Anticommutation bounds for the Γ model on a Möbius ladder with 5 rungs

With Pauli matrices X, Y, Z on 10 sites, H is the sum of
YᵢZⱼ + ZᵢYⱼ on i–j = 1–10, 2–7, 3–8, 4–9, 5–6
XᵢZⱼ + ZᵢXⱼ on i–j = 1–2, 3–4, 5–10, 6–7, 8–9
XᵢYⱼ + YᵢXⱼ on i–j = 1–6, 2–3, 4–5, 7–8, 9–10
Bound its lowest eigenvalue E₀.

Bounds, including those on the stars' eigenvalues, are rounded outwards (lower ones down, upper ones up). Percentages come from the printed bounds.

The 30 terms alone give E₀ ≥ −30×1 = −30. If strings P anticommute in pairs, (Σ cP)² = Σ c². Split H into such groups, and add up their minima:
  Y₁Z₁₀ + Z₁X₂ + X₁Y₆ ≥ −√3
  Z₁Y₁₀ + X₁Z₂ + Y₁X₆ ≥ −√3
  Y₂Z₇ + Z₆X₇ + Y₇X₈ ≥ −√3
  Z₂Y₇ + X₆Z₇ + X₇Y₈ ≥ −√3
  Y₃Z₈ + Z₃X₄ + Y₂X₃ ≥ −√3
  Z₃Y₈ + X₃Z₄ + X₂Y₃ ≥ −√3
  Y₄Z₉ + Z₈X₉ + Y₉X₁₀ ≥ −√3
  Z₄Y₉ + X₈Z₉ + X₉Y₁₀ ≥ −√3
  Y₅Z₆ + Z₅X₁₀ + Y₄X₅ ≥ −√3
  Z₅Y₆ + X₅Z₁₀ + X₄Y₅ ≥ −√3
So E₀ ≥ −10×√3 ≥ −17.321.

Or split H into stars, each with half of each of one site's bonds. Their lowest eigenvalues are at least −1.708 for {1…10}, so E₀ ≥ −17.08.

From above, take a stabilizer state with Y₅Z₆ = Z₅Y₆ = X₁Z₂ = Z₁X₂ = X₃Z₄ = Z₃X₄ = X₇Y₈ = Y₇X₈ = X₉Y₁₀ = Y₉X₁₀ = −1. The other 20 terms average 0, as each anticommutes with one of these (Y₁Z₁₀ with X₁Z₂, Z₁Y₁₀ with X₁Z₂, Y₂Z₇ with X₁Z₂, Z₂Y₇ with Z₁X₂, Y₃Z₈ with X₃Z₄, Z₃Y₈ with X₃Z₄, Y₄Z₉ with X₃Z₄, Z₄Y₉ with Z₃X₄, …). So E₀ ≤ −10×1 = −10.

Diagonalization certifies −14.25079 ≤ E₀ ≤ −14.25078. Relative to that upper bound, the groups are 22% off, the stars 20% and the stabilizer state 30%. A moment bound minimizes ⟨H⟩ requiring only ⟨O†O⟩ ≥ 0, for O in the span of 1 and:
  the 30 single Paulis (210 moments after symmetry): E₀ ≥ −29.444, 107% off
  the 30 terms, knowing only which anticommute (Lovász): E₀ ≥ −17.321, 22% off
  the terms, with their true products (195 moments): E₀ ≥ −17.321, 22% off
  + all strings on a site or bond (3090 moments, 10 s): E₀ ≥ −15.379, 7.9% off

Uncertified means of each type of term:
term | Lovász | last relaxation | a ground state
YZ | −0.577 | −0.509 | −0.481
ZY | −0.577 | −0.509 | −0.481
XZ | −0.577 | −0.472 | −0.403
ZX | −0.577 | −0.557 | −0.541
XY | −0.577 | −0.557 | −0.541
YX | −0.577 | −0.472 | −0.403